The vorticity at which a superconducting ring nucleates in a non-uniform field

The linearized Ginzburg–Landau operator H = (−i∇ − A)² + 4r² acts on the continuum ring 1/3 < r < 1, with ∂ψ/∂r = 0 at r = 1/3 and ∂ψ/∂r = 0 at r = 1. The field is B = 2 − 4r², in the hole too, so A_φ = r − r³. Which angular factor e^(imφ) has the lowest level E, and what is E?

Bounds are rounded outwards (lower ones down, upper ones up). Gaps come from the printed numbers.

The enclosed flux is Φ = r² − r⁴ quanta, and sector m has the potential (m − Φ)²/r² + 4r². Since 0 ≤ Φ ≤ 0.25, any m < 0 or m > 1 has a higher potential everywhere than the nearer of those two, and can't be lowest. Put r = 1/3 + (2/3)x and call the radial function f(x). For f > 0 obeying the boundary conditions, a sector's lowest level lies within the range of Hf/f (Barta). When its numerator and denominator are expanded in x^j(1 − x)^(n − j), with n the larger degree, Hf/f is a weighted mean of the ratios of their coefficients. Numerical solutions suggest separating the sectors at 3.2.

m = 0: Hf = [−(6561 + 13122x)f″ − 13122f′ + (1552 + 9056x + 16896x² + 8320x³ − 3520x⁴ + 384x⁵ + 1792x⁶ + 512x⁷)f]/(2916 + 5832x), with f′(1) = 0 and f′(0) = 0.
  f = 6 − 3x² + 2x³, f′ = −6x + 6x²,
  Hf/f = (24339 + 66534x − 69738x² + 12928x³ − 26848x⁴ + 5568x⁵ + 18976x⁶ − 2560x⁷ − 2304x⁸ + 1024x⁹ + 512x¹⁰)/(8748 + 17496x − 4374x² − 5832x³ + 5832x⁴).
The ratios are 24339/8748 ≈ 2.78, 309924/104976 ≈ 2.95, 1624323/546750 ≈ 2.97, 4770928/1638792 ≈ 2.91, 8811030/3149280 ≈ 2.80, 10727352/4076568 ≈ 2.63, 8709390/3618756 ≈ 2.41, 4648752/2187000 ≈ 2.13, 1566135/866052 ≈ 1.81, 306180/204120 ≈ 1.50, 28431/21870 ≈ 1.30, all below 3.2.

m = 1: Hf = [−(6561 + 26244x + 26244x²)f″ − (13122 + 26244x)f′ + (22612 − 5984x + 27232x² + 62848x³ + 23488x⁴ − 6656x⁵ + 2560x⁶ + 4096x⁷ + 1024x⁸)f]/(2916 + 11664x + 11664x²).
  f = 3 + x² − 2x³ + x⁴, f′ = 2x − 6x² + 4x³,
  Hf/f = (27357 − 8976x + 157130x² + 121156x³ − 143814x⁴ − 8784x⁵ − 33648x⁶ + 10752x⁷ + 21216x⁸ − 3840x⁹ − 2304x¹⁰ + 1024x¹¹ + 512x¹²)/(4374 + 17496x + 18954x² + 2916x³ − 4374x⁴ − 5832x⁵ + 5832x⁶).
The ratios are 27357/4374 ≈ 6.25, 319308/69984 ≈ 4.56, 1863956/500094 ≈ 3.73, 7217316/2117016 ≈ 3.41, 20078115/5926770 ≈ 3.39, 40762584/11576520 ≈ 3.52, 60183432/16192548 ≈ 3.72, 63953064/16358760 ≈ 3.91, 48038427/11863746 ≈ 4.05, 24724764/6036120 ≈ 4.10, 8249364/2051406 ≈ 4.02, 1600884/419904 ≈ 3.81, 137781/39366 ≈ 3.50, all above 3.2.

So the ground state has m = 0. Polynomials fitted to flatten Hf/f about the numerical energies, checked exactly, for it and for m = 1, which lies about 1.61 higher:
degree | E ≥ | E ≤ | m = 1 level ≥ | ≤ | E's gap/splitting | seconds
3 | 2.09 | 2.35 | 2.7 | 7.0 | 0.16 | 0.01
4 | 2.18 | 2.34 | 3.1 | 4.9 | 0.099 | 0.02
6 | 2.261 | 2.280 | 3.77 | 4.02 | 0.012 | 0.02
8 | 2.2702 | 2.2719 | 3.871 | 3.901 | 0.0011 | 0.03
11 | 2.271043 | 2.271084 | 3.8851 | 3.8862 | 2.5e-5 | 0.03
15 | 2.27106349 | 2.27106378 | 3.8856789 | 3.8856883 | 1.8e-7 | 0.05

The candidate sectors' lowest levels are about 2.2711 (m = 0) and 3.8857 (m = 1).

The lowest sector as B is scaled:
factor | m | lower | upper
0.3 | 0 | 2.1880 | 2.1881
0.55 | 0 | 2.2074 | 2.2075
0.85 | 0 | 2.2457 | 2.2458
1 | 0 | 2.2710 | 2.2711
1.1 | 0 | 2.2902 | 2.2903